Three protons and five neutrons in the 0f7/2 shell with an attraction in J = 5 pairs alone: bounds on the lowest I = 2, T = 1 level

Three protons and five neutrons occupy one j = 7/2 orbit, a finite basis of 16 states. In MeV,
H = −n₅,
where n_J counts the pairs of angular momentum J = 0, …, 7 (isospin 1 for even J, 0 for odd). The lowest level thus has as many J = 5 pairs as its quantum numbers permit. Bound E, the lowest of the 13 levels with total spin I = 2 and isospin T = 1.

Bounds are rounded outwards (lower ones down, upper ones up), and the certificate's collected terms down. Gaps and percentages come from the printed numbers.

⟨H⟩ depends only on the mean n_J ≥ 0, so minimizing it under any conditions that every state obeys bounds E from below. There are 8·7/2 = 28 pairs, so E ≥ 28·(−1) = −28. Written as a sum over pairs, T² fixes Y = n₀ + n₂ + n₄ + n₆ at T(T + 1)/2 + 3·8·6/8 = 19. Likewise I² fixes X = 2 n₁ + 6 n₂ + 12 n₃ + 20 n₄ + 30 n₅ + 42 n₆ + 56 n₇ at I(I + 1) + 8·6·j(j + 1) = 6 + 756 = 762. These sum rules give −9.00, at n₄ = 153/11, n₅ = 9 and n₆ = 56/11.

The square of the rank-k multipole operator (k = 2, …, 7) can't be negative. Recoupled into pairs, it is G_k = 8 + 2 Σ R_k(J) n_J ≥ 0, with R_k(J) = −8(−1)^J{7/2 7/2 J; 7/2 7/2 k} (a 6j symbol). The isovector one (k ≥ 1) is G′_k = 24 + 2 (Σ_(J even) − 3 Σ_(J odd)) R_k(J) n_J ≥ 0. The SO(5) quasi-spin Casimir gives n₀ = [(8 − v)(14 − v)/4 + t(t + 1) − 2]/8 at seniority v and reduced isospin t. State counting allows (v, t) = (2, 1), (4, 2), (4, 1), (6, 1) and (6, 0), with n₀ = 9/4, 7/4, 5/4, 1/2 and 1/4, so 1/4 ≤ n₀ ≤ 9/4.

Of these 15 inequalities the minimum violates four. Each step imposes the violated one that raises the bound most. Only the closest runners-up are named, and bounds come from the unrounded minima.
1. G₂ = 8 + (210 n₀ + 170 n₁ + 98 n₂ + 10 n₃ − 70 n₄ − 110 n₅ − 70 n₆ + 98 n₇)/105 is −14.1 there. Imposing G₂ ≥ 0 gains nothing, but moves the minimum to n₀ = 37/7, n₄ = 42/11, n₅ = 9 and n₆ = 762/77.
2. G₃ = 8 − (462 n₀ + 286 n₁ + 22 n₂ − 186 n₃ − 202 n₄ + 6 n₅ + 238 n₆ − 98 n₇)/231 is −9.66 there. Imposing G₃ ≥ 0 gives E ≥ −8.17, at n₂ ≈ 7.77, n₄ ≈ 2.19, n₅ ≈ 8.16, n₆ ≈ 9.04 and n₇ ≈ 0.840. In its place, G₇ (which was −2.9) would give −8.94, G₅ (which was −1.9) would give no gain and G′₅ (which was −12) would give no gain.
3. G′₄ = 24 + (1386 n₀ − 1518 n₁ − 462 n₂ + 1818 n₃ + 154 n₄ − 1854 n₅ − 462 n₆ − 294 n₇)/693 is −8.91 there. Imposing G′₄ ≥ 0 gives E ≥ −7.79, at n₀ ≈ 2.07, n₂ ≈ 3.86, n₄ ≈ 5.07, n₅ ≈ 7.79, n₆ ≈ 8.00 and n₇ ≈ 1.21. In its place, n₀ ≥ 1/4 would give −8.12.
4. G₇ = 8 − (12870 n₀ − 10010 n₁ + 6006 n₂ − 2730 n₃ + 910 n₄ − 210 n₅ + 30 n₆ − 2 n₇)/6435 is −0.24 there. Imposing G₇ ≥ 0 gives E ≥ −7.72, at n₀ ≈ 2.035, n₁ ≈ 0.07911, n₂ ≈ 3.795, n₄ ≈ 5.139, n₅ ≈ 7.716, n₆ ≈ 8.032 and n₇ ≈ 1.205.
Now all 15 hold. For a certificate, subtract the conditions with rounded multipliers, collect terms, and give all 28 pairs the lowest coefficient:
H ≥ H − 0.3066 G₂ − 0.07856 G₃ − 0.07245 G′₄ − 0.3034 G₇ − 0.7338 (Y − 19) − 0.007843 (X − 762)
≥ 12.6712 − 0.7280 n₀ − 0.7281 n₁ − 0.7281 n₂ − 0.5054 n₃ − 0.7282 n₄ − 0.7282 n₅ − 0.7282 n₆ − 0.7281 n₇
≥ 12.6712 − 28·0.7282 ≥ −7.72.
Leaving out one group at a time, the linear program falls to −8.19 without the even-rank G_k, to −8.12 without the G′_k and to −8.01 without the odd-rank G_k, and can spare seniority.

Trial states in this sector bound E from above. One of greatest G₂, with n_J ≈ 1.24, 1.38, 5.31, 1.63, 4.91, 1.64, 7.54, 4.35, gives E ≤ −1.63. The best I = 2, T = 1 vector in 236 determinants (50 ms), with n_J ≈ 1.31, 0.53, 3.92, 1.45, 6.01, 4.60, 7.76, 2.43, gives E ≤ −4.59. The best vector's excess of 3.13 MeV over −7.72 comes from the certificate's terms (multiplier times value in the unrounded state), led by 0.3066·3.54 for G₂ (35%), 0.3034·2.42 for G₇ (23%), 0.07245·9.48 for G′₄ (22%), 0.2228·1.45 for n₃ (10%) and 0.07856·3.69 for G₃ (9%). The other 1% is rounding.

For O of the form a†a†a† (T1) or a†a†a (T2), the three-body terms of O†O + OO† ≥ 0 cancel, which leaves 37 matrix conditions on the n_J, of size ≤ 8. Step 4 violates 24, above all T2 at rank 1/2 and isospin 1/2. That one implies −45 n₀ − 99 n₁ − 3 n₂ + 209 n₃ + 86 n₄ − 44 n₅ − 54 n₆ + 32 n₇ ≥ 0, where step 4 has −404, and this cut alone gives −6.90. With all 37, a minimum (uncertified) has n_J ≈ 1.28, 0.27, 4.10, 0.99, 6.11, 5.63, 7.52, 2.11.
conditions | E ≥ | gap | time
sum rules | −9.00 | 240% | <1 ms
linear program | −7.72 | 170% | 2 ms
+ T1 | −5.87 | 70% | 20 ms
+ T2 | −5.64 | 57% | 40 ms
Gaps to the upper bound are shares of the 1.84 MeV of binding below −2.75, the mean energy of all T = 1 states. So −5.64 ≤ E ≤ −4.59 MeV, with the lower bound from the T2 row, whose own certificate isn't printed.

Nearby spins have these numbers of levels, two lower bounds and upper bound.
I | levels | linear program | + T1, T2 | E ≤
0 | 2 | −6.94 | −5.45 | −3.97
1 | 11 | −7.74 | −5.57 | −4.72
2 | 13 | −7.72 | −5.64 | −4.59
3 | 21 | −7.67 | −5.68 | −4.61
4 | 20 | −7.59 | −5.60 | −4.62
5 | 23 | −7.45 | −5.51 | −5.02
6 | 20 | −7.28 | −5.37 | −4.73
7 | 20 | −7.08 | −5.18 | −4.17
The lowest T = 1 level lies at or below −5.02. Run on all 16 possible spins, listed or not, the linear program leaves I ≤ 13 for it, the least bound among the rest being −4.81 at I = 14. Adding T1 and T2 leaves I ≤ 7, the least bound among the rest being −4.97 at I = 8.